Bottom of the lowest band, from local energies, in an orthorhombic lattice with space group P222

A particle in the infinite continuum has H = −∇² + V, where

V = −0.1 C₁ − 0.1 C₂ − 0.05 C₃ − 0.2 C₄
C₁ = cos z
C₂ = cos x
C₃ = cos y
C₄ = sin x sin y sin z

The coordinates are the phases bᵢ·r of the cell's reciprocal basis, so ∇² = ∂x² + 1.5∂y² + 0.5∂z², with energies in units of ħ²b₁²/2m. Reciprocal vectors G = (h, j, l) have integer entries, and |G|² = h² + 1.5j² + 0.5l². Bound the least energy E₀, which is measured from V's mean.

Bounds are rounded outwards (lower ones down, upper ones up). Percentages come from the printed numbers.

Term by term V ≥ −(0.1×1 + 0.1×1 + 0.05×1 + 0.2×1) = −0.45, and subdividing the cell proves V ≥ v = −0.259. To improve on E₀ ≥ −0.259, write H = (∇ + ∇S)†·(∇ + ∇S) + ε, with S real and periodic. Here ε = V + ∇²S − |∇S|² is the local energy of exp(−S). The first term is nonnegative and annihilates exp(−S), so min ε ≤ E₀ ≤ max ε (Barta).

Build S from C₁, C₂, C₃ and C₄. Each symmetrized wave C below has −∇²C = tC, so its coefficient in ∇Cᵢ·∇Cⱼ is that in CᵢCⱼ times (tᵢ + tⱼ − t)/2.

wave | t | size at most
C₁ | 0.5 | 1
C₂ | 1 | 1
C₃ | 1.5 | 1
C₄ | 3 | 1
C₅ = cos x cos z | 1.5 | 1
C₆ = cos y cos z | 2 | 1
C₇ = cos 2z | 2 | 1
C₈ = cos x cos y | 2.5 | 1
C₉ = cos 2x | 4 | 1
C₁₀ = sin x sin y sin 2z | 4.5 | 1
C₁₁ = sin 2x sin y sin z | 6 | 1
C₁₂ = cos 2x cos 2z | 6 | 1
C₁₃ = cos 2y | 6 | 1
C₁₄ = sin x sin 2y sin z | 7.5 | 1
C₁₅ = cos 2y cos 2z | 8 | 1
C₁₆ = cos 2x cos 2y | 10 | 1
C₁₇ = cos 2x cos 2y cos 2z | 12 | 1

C₁² = 1/2 + (1/2) C₇, so |∇C₁|² = 1/4 − (1/4) C₇
C₁C₂ = C₅, so ∇C₁·∇C₂ = 0
C₁C₃ = C₆, so ∇C₁·∇C₃ = 0
C₁C₄ = (1/2) C₁₀, so ∇C₁·∇C₄ = −(1/4) C₁₀
C₂² = 1/2 + (1/2) C₉, so |∇C₂|² = 1/2 − (1/2) C₉
C₂C₃ = C₈, so ∇C₂·∇C₃ = 0
C₂C₄ = (1/2) C₁₁, so ∇C₂·∇C₄ = −(1/2) C₁₁
C₃² = 1/2 + (1/2) C₁₃, so |∇C₃|² = 3/4 − (3/4) C₁₃
C₃C₄ = (1/2) C₁₄, so ∇C₃·∇C₄ = −(3/4) C₁₄
C₄² = 1/8 − (1/8) C₇ − (1/8) C₉ + (1/8) C₁₂ − (1/8) C₁₃ + (1/8) C₁₅ + (1/8) C₁₆ − (1/8) C₁₇, so |∇C₄|² = 3/8 − (1/4) C₇ − (1/8) C₉ − (1/8) C₁₅ − (1/4) C₁₆ + (3/8) C₁₇

For S = s₁C₁ + s₂C₂ + s₃C₃ + s₄C₄, ε has mean −0.25 s₁² − 0.5 s₂² − 0.75 s₃² − 0.375 s₄², and its terms include C₁ times −0.1 − 0.5 s₁, C₂ times −0.1 − s₂, C₃ times −0.05 − 1.5 s₃ and C₄ times −0.2 − 3 s₄.

The coefficients −0.2, −0.1, −1/30 and −1/15 would make ∇²S cancel V. Tuned for a term-by-term estimate, S = −0.2 C₁ − 0.1 C₂ − 0.033 C₃ − 0.067 C₄ gives
ε = −0.017500125 − 0.0005 C₃ + 0.001 C₄ + 0.01112225 C₇ + 0.005561125 C₉ + 0.0067 C₁₀ + 0.0067 C₁₁ + 0.00081675 C₁₃ + 0.0033165 C₁₄ + 0.000561125 C₁₅ + 0.00112225 C₁₆ − 0.001683375 C₁₇.
The waves add up to at most 0.03909 in size, so E₀ ≥ −0.0566.

Tuned for the true minimum, S = −0.17 C₁ − 0.096 C₂ − 0.032 C₃ − 0.064 C₄ gives
ε = −0.014137 − 0.015 C₁ − 0.004 C₂ − 0.002 C₃ − 0.008 C₄ + 0.008249 C₇ + 0.00512 C₉ + 0.00544 C₁₀ + 0.006144 C₁₁ + 0.000768 C₁₃ + 0.003072 C₁₄ + 0.000512 C₁₅ + 0.001024 C₁₆ − 0.001536 C₁₇.
At (π/2, π/2, π/2), ε ≈ −0.0332, and subdivision proves −0.0362 ≤ ε ≤ 0.022 everywhere.

Since min ε is concave in S, it can be maximized numerically, and then proved by subdivision. The listed waves join S in order of their terms' sizes in the last ε above. The shortfall is measured from the upper end of −0.017269 ≤ E₀ ≤ −0.017268, which Ritz's method and a Schur complement give in 493 fully symmetric functions (the ground state is positive, so it has that symmetry).

waves in S | rounded coefficients of C₁, C₂, C₃, C₄ | E₀ ≥ | relative shortfall | time
C₁, C₂, C₃ and C₄ | −0.17, −0.095, −0.033, −0.064 | −0.0360 | 108% | 0.1 s
+ C₇, C₁₁ | −0.19, −0.096, −0.032, −0.066 | −0.0296 | 71% | 0.1 s
+ C₉, C₁₀, C₁₄ | −0.20, −0.100, −0.033, −0.067 | −0.0208 | 20% | 0.1 s
+ C₅, C₆, C₈, C₁₂, C₁₃, C₁₅, C₁₆, C₁₇ | −0.20, −0.100, −0.033, −0.067 | −0.0187 | 8.3% | 0.6 s
+ 17 more from the previous row's ε | −0.20, −0.100, −0.033, −0.067 | −0.01744 | 1.0% | 3.7 s

The dual of the first row minimizes the energy over densities subject only to the uncertainty relation ⟨−∇²⟩ ≥ (1/16) ⟨C₁⟩²/⟨1/4 − (1/4) C₇⟩ and those for other mixtures of C₁, C₂, C₃ and C₄. These means are uncertified:

mean of | relaxed density | ground state
C₁ | 0.31 | 0.19
C₂ | 0.19 | 0.10
C₃ | 0.091 | 0.033
C₄ | 0.056 | 0.016
−∇² | 0.030 | 0.017

Second-order perturbation theory gives −0.1²×(1/2)/0.5 − 0.1²×(1/2)/1 − 0.05²×(1/2)/1.5 − 0.2²×(1/8)/3 ≈ −0.01750, which is provably too low, by about 1.3% of |E₀|.